Classical Heisenberg spins on the stuffed kagome lattice, with J₁, J₁′, J₂′, J₃ and J₃′

The infinite stuffed kagome lattice consists of the integer points (x, y), of type A where x and y are both even and B elsewhere, with metric R² = x² + xy + y². Each site has a classical unit vector S in three dimensions, and H = Σ J Sᵢ·Sⱼ, counting each pair once, with couplings labelled by symmetry class.

class | R² | example | pairs per site
1 | 1 | (0,0) to (1,0), A–B | 3/2
1′ | 1 | (1,0) to (0,1), B–B | 3/2
2′ | 3 | (−1,0) to (0,1), B–B | 3/2
3 | 4 | (0,1) to (2,1), B–B, ends share no class-1 neighbours | 3/2
3′ | 4 | (0,0) to (2,0), A–A | 3/4

Bound the ground-state energy per site, E₀, for (J₁, J₁′, J₂′, J₃, J₃′) = (3, −3, 2, 1, 2), (−3, 1, 2, 3, 1), (−20, 12, 12, −11, 6) and (−6, 2, −3, 2, 1).

Decimal bounds are rounded outwards (lower ones down, upper ones up). Gaps come from the printed bounds.

The Luttinger–Tisza method relaxes |S| = 1 on every site to ⟨|S|²⟩ = 1 on average. The energy is then a quadratic form in Fourier modes, so E₀ ≥ min λ(k), where λ is the lowest eigenvalue of Λ = ½ Σ J e^(ik·r), summed over the separations r from one sublattice to another. Here k·r = ux + vy, and the sublattices are those of (0,0), (0,1), (1,0) and (1,1). The nonzero upper entries are
Λ₁₁ = J₃′(cos 2u + cos(2u−2v) + cos 2v)
Λ₁₂ = J₁ cos v
Λ₁₃ = J₁ cos u
Λ₁₄ = J₁ cos(u−v)
Λ₂₂ = J₃(cos 2u + cos(2u−2v))
Λ₂₃ = J₁′ cos(u−v) + J₂′ cos(u+v)
Λ₂₄ = J₁′ cos u + J₂′ cos(u−2v)
Λ₃₃ = J₃(cos(2u−2v) + cos 2v)
Λ₃₄ = J₁′ cos v + J₂′ cos(2u−v)
Λ₄₄ = J₃(cos 2u + cos 2v)

Symmetric points of the zone, with some exact eigenvalues, are:
k₁ = (0°, 0°): 2J₃ − J₁′ − J₂′ (×2), and two more
k₂ = (90°, 0°): J₁′ − J₂′, J₂′ − J₁′, and two more
k₃ = (−60°, 60°): (J₁′ − 2J₂′ − 2J₃)/2 (×2), and two more

For (3, −3, 2, 1, 2), in terms of each class's mean C = ⟨Sᵢ·Sⱼ⟩, the energy per site is E = (9/2)C₁ − (9/2)C₁′ + 3C₂′ + (3/2)C₃ + (3/2)C₃′ ≥ −15. A squared sum of the spins a, b, c, … of a cluster is never negative, and averaging it over the cluster's symmetry images constrains these means. Brackets give the classes of its pairs. Elaborate squares can do better than simple ones, but are listed only where they match the best bound from λ.
On the straight row a (0,0), b (1,0), c (2,0) [ab, bc in class 1; ac in 3′], L₁ = ⟨|a + b + c|²⟩ = 3 + 4C₁ + 2C₃′ ≥ 0.
On the centred triangle a (1,−1), b (−1,0), c (0,0), d (0,1) [ac, bc, cd in 1; ab, ad, bd in 2′], ⟨|a + b + c + d|²⟩ = 4 + 6C₁ + 6C₂′, so L₂ = 2 + 3C₁ + 3C₂′ ≥ 0.
On a (1,0), b (0,1), c (1,1), d (2,1), e (1,2) [ab, ac, bc, cd, ce, de in 1′; ad, be in 2′; ae, bd in 3], ⟨|a + b − 2c + d + e|²⟩ = 8 − 12C₁′ + 4C₂′ + 4C₃, so L₃ = 2 − 3C₁′ + C₂′ + C₃ ≥ 0. So E + 25/4 = (3/4)L₁ + (1/2)L₂ + (3/2)L₃ ≥ 0.
In floating point, λ = −3, −5, −9/2 at the symmetric points. The least found is −5.7897, at k = (84.1°, 42°). A grid of N steps along each reciprocal period misses at most B(2π/N)²/8, where B sums bounds on Λ's second derivatives in those phases. With B = 11, the grids N = 8, 64, 8192 (refined only where needed, in interval arithmetic) have the least λ = −5.7491, −5.7896, −5.78969, and so prove E₀ ≥ −6.60, −5.803, −5.7897, in 0.2 s. The eigenvector there would need |S|² in about the ratio 0.91 : 0.70 : 1 : 0.70 on the sublattices.
Lyons and Kaplan fix ⟨|S|²⟩ on each type of site, so a shift of Λ’s diagonal that sums to zero costs unit spins nothing. Adding 1/4 on A and −1/12 on B lifts the least λ to −5.7857, at k = (42.1°, −42.1°). With B = 11, the grid N = 8192 has the least λ = −5.7857, and so proves E₀ ≥ −5.7858, in 0.1 s. The eigenvector there would need |S|² in about the ratio 0.79 : 0.68 : 0.68 : 1 on the sublattices.
Coplanar spins at azimuth k·r + φ on the site at r (one φ for each sublattice), with k = (41.4°, −41.4°), φ = (0°, 180°, 180°, 180°), all at polar angle 90° (as whenever none is given), have C = (−0.54185, 0.54185, −0.04139, −0.23931, −0.23931) and E ≤ −5.7187. So −5.7858 ≤ E₀ ≤ −5.7187. Relative to the size of the upper bound, the gaps were 162% (bonds), 9.3% (squares), 1.2% (Luttinger–Tisza) and 1.2% (Lyons–Kaplan).

For (−3, 1, 2, 3, 1), E = −(9/2)C₁ + (3/2)C₁′ + 3C₂′ + (9/2)C₃ + (3/4)C₃′ ≥ −57/4.
On the sites of L₁, L₄ = ⟨|a − b + c|²⟩ = 3 − 4C₁ + 2C₃′ ≥ 0.
On the sites of L₂, L₅ = ⟨|a + b − 2c + d|²⟩ = 7 − 12C₁ + 6C₂′ ≥ 0.
On the rectangle a (1,0), b (0,1), c (2,1), d (1,2) [ab, cd in 1′; ac, bd in 2′; ad, bc in 3], ⟨|a + b + c + d|²⟩ = 4 + 4C₁′ + 4C₂′ + 4C₃, so L₆ = 1 + C₁′ + C₂′ + C₃ ≥ 0. So E + 59/8 = (3/8)L₄ + (1/4)L₅ + (3/2)L₆ + 3(1 + C₃) ≥ 0.
Here λ = 0.6261, −7.4051, −9/2 at the symmetric points. The least found is −7.4051, at k₂. That is weaker than the bound so far. The eigenvector at (90°, 0°) would need |S|² = (0.72, 3.28, 0, 0) on the sublattices.
Adding −8/7 on A and 8/21 on B lifts the least λ to −7.3481, at k₂. With B = 15, the grid N = 8192 has the least λ = −7.34808, and so proves E₀ ≥ −7.3481.
Coplanar spins with k = (109.6°, 54.8°), φ = (0°, −22.4°, 0°, 22.4°) have C = (0.24347, 0.27595, −0.35714, −0.48195, −0.48195) and E ≤ −4.2833. Noncoplanar spins, optimized in the 16-site cell with periods (4,0), (0,4) (directions not listed), have C = (0.57735, 0, 0, −1, −0.33333) and E ≤ −7.3480. So −7.3481 ≤ E₀ ≤ −7.3480. The gaps were 94% (bonds), 0.37% (squares) and 0.0014% (Lyons–Kaplan, all from the grid and rounding).

For (−20, 12, 12, −11, 6), E = −30C₁ + 18C₁′ + 18C₂′ − (33/2)C₃ + (9/2)C₃′ ≥ −87.
On the sites of L₂, ⟨|a + b − c + d|²⟩ = 4 − 6C₁ + 6C₂′, so L₇ = 2 − 3C₁ + 3C₂′ ≥ 0.
On the rhombus a (0,0), b (1,0), c (−1,1), d (0,1) [ab, ac, ad in 1; bd, cd in 1′; bc in 2′], ⟨|b + c + d − a|²⟩ = 4 − 6C₁ + 4C₁′ + 2C₂′, so L₈ = 2 − 3C₁ + 2C₁′ + C₂′ ≥ 0.
On (1,0), (0,1), (1,1) [all pairs in class 1′], ⟨|a + b + c|²⟩ = 3 + 6C₁′, so L₉ = 1 + 2C₁′ ≥ 0.
On (0,0), (2,0), (0,2) [all pairs in class 3′], ⟨|a + b + c|²⟩ = 3 + 6C₃′, so L₁₀ = 1 + 2C₃′ ≥ 0. So E + 167/4 = 4L₇ + 6L₈ + 3L₉ + (9/4)L₁₀ + (33/2)(1 − C₃) ≥ 0.
Here λ = −46, −16.4131, −16.5797 at the symmetric points. The least found is −46, at k₁. That is weaker than the bound so far.
Adding −612/25 on A and 204/25 on B lifts the least λ to −37.8400, at k₁. With B = 68, the grid N = 8192 has the least λ = −37.8400, and so proves E₀ ≥ −37.8401.
Coplanar spins with k = (0°, 0°), φ = (0°, 0°, −94.8°, 94.8°) have C = (0.277548, −0.384451, −0.384451, 1, 1) and E ≤ −34.1666. Noncoplanar spins with k = (55.7°, −55.7°), φ = (0°, 0°, 0°, 180°) and polar angles (52.2°, 9.1°, 9.1°, 176.3°) have C = (0.252736, −0.338785, −0.316938, 0.972269, 0.071082) and E ≤ −35.1076. Noncoplanar spins, optimized in the 32-site cell with periods (2,2), (8,−8) (directions not listed), have C = (0.06972, −0.49476, −0.47790, 0.96645, −0.46872) and E ≤ −37.6551. So −37.8401 ≤ E₀ ≤ −37.6551. The gaps were 131% (bonds), 11% (squares) and 0.49% (Lyons–Kaplan).

For (−6, 2, −3, 2, 1), E = −9C₁ + 3C₁′ − (9/2)C₂′ + 3C₃ + (3/4)C₃′ ≥ −81/4.
On (0,0), (1,0), (0,1) [ab, ac in 1; bc in 1′], L₁₁ = ⟨|b + c − a|²⟩ = 3 − 4C₁ + 2C₁′ ≥ 0.
On the sites of L₆, ⟨|b + c − a − d|²⟩ = 4 − 4C₁′ − 4C₂′ + 4C₃, so L₁₂ = 1 − C₁′ − C₂′ + C₃ ≥ 0. So E + 99/8 = (3/8)L₄ + (9/8)L₉ + (15/8)L₁₁ + 3L₁₂ + (3/2)(1 − C₂′) ≥ 0.
Here λ = −7.9043, −8.6847, −12.4629 at the symmetric points. The least found is −12.4629, at k₃. That is weaker than the bound so far. The eigenvector at (60°, −60°) would need |S|² = (0.73, 1.09, 1.09, 1.09) on the sublattices.
Adding −15/8 on A and 5/8 on B lifts the least λ to −99/8, at k₃.
Coplanar spins with k = (60°, −60°), φ = (0°, 0°, 0°, 180°) have C = (1/2, −1/2, 1, −1/2, −1/2) and E = −99/8. So E₀ = −99/8. The gaps were 64% (bonds) and 0 (squares).